A Delsarte–Yudin test of the harmonic frame {0, 1, 3, 11, 20} modulo 24 as a ground state of 1/r³ on ℂP⁴

N = 24 pure states of a system with 5 levels act as classical particles. Unit vectors x and y have the distance r = √(1 − |⟨x,y⟩|²). The energy E sums 1/r³ over all 276 pairs, and E₀ is its minimum. The candidate is the states with amplitudes ω^(ja)/√5, where ω = exp(2πi/24), a runs over 0, 1, 3, 11, 20, and j = 0, …, 23.

Bounds are rounded outwards (lower ones down, upper ones up). Unlike other decimals, differences from a bound (also as percentages) use its printed value.

Among the a, the differences 1, 2, …, 12 modulo 24 occur 1, 1, 1, 1, 1, 0, 1, 1, 1, 1, 1, 0 times. So |Σ ω^(ja)|² = 5, 5, 5, 1, 5, 5, 5, 1, 5, 5, 5, 1 for j = 1, …, 12, and dividing by 25 gives the squared overlaps.

With t = |⟨x,y⟩|², a pair has f(t) = 1/(1 − t)^(3/2). The zonal polynomials of ℂP⁴ are P₁ = (5t − 1)/4, P₂ = (21t² − 12t + 1)/10, P₃ = (84t³ − 84t² + 21t − 1)/20, … Decimals are calculated from unrounded values, and then rounded.
t | partners n | f | P₁ | P₂ | P₃
1/25 | 5 | 1.06315 | −1/5 | 173/3125 | −1129/78125
1/5 | 18 | 1.39754 | 0 | −7/125 | 16/625
So E/N = ½ Σ n f = 15.2357. The candidate's structure factors S_k = 1 + Σ n P_k are S₁ = 0, S₂ = 168/625, S₃ = 21696/15625, so it's a 1-design. Any configuration's S_k are sums of squares, and for h = Σ c_k P_k,
2E/N = 24c₀ − h(1) + Σ n (f − h) + Σ_(k≥1) c_k S_k.
A bound needs h ≤ f and c₁, c₂, … ≥ 0.

Interpolating f at its own 1/25, 1/25, 1/5, 1/5 gives Newton coefficients 1.06315, 1.66117, 2.68005, 3.96914, and h = 1.52103 + 2.95105 P₁ + 2.63706 P₂ + 0.945034 P₃. It proves E₀/N ≥ 14.225, and misses the candidate by (c₂S₂ + c₃S₃)/2 ≈ 1.01.

With S₁ = 0 the 23 partners have the mean t = 19/115, so Jensen's inequality suggests a tangent nearby. At t = 1/6, f = 1.31453 and f′ = 2.36616, so the tangent is h = 1.39341 + 1.89293 P₁. The slack f − h = (t − 1/6)² f⁽²⁾(ξ)/2 is nonnegative, like every derivative of f. Hence E₀/N ≥ (24c₀ − h(1))/2 ≈ (24 × 1.39341 − 3.28634)/2, and
15.077 ≤ E₀/N ≤ 15.236.

These bounds differ by 0.159, which is 5.0% of the 3.16 saved over random positions. Of the slack, 76.4% comes from t = 1/25 and 23.6% from t = 1/5. The candidate is not a ground state: numerical descent reaches a verified E/N ≤ 15.089, which is below the candidate's E/N by 0.147, or 92% of the gap. So 15.077 ≤ E₀/N ≤ 15.089.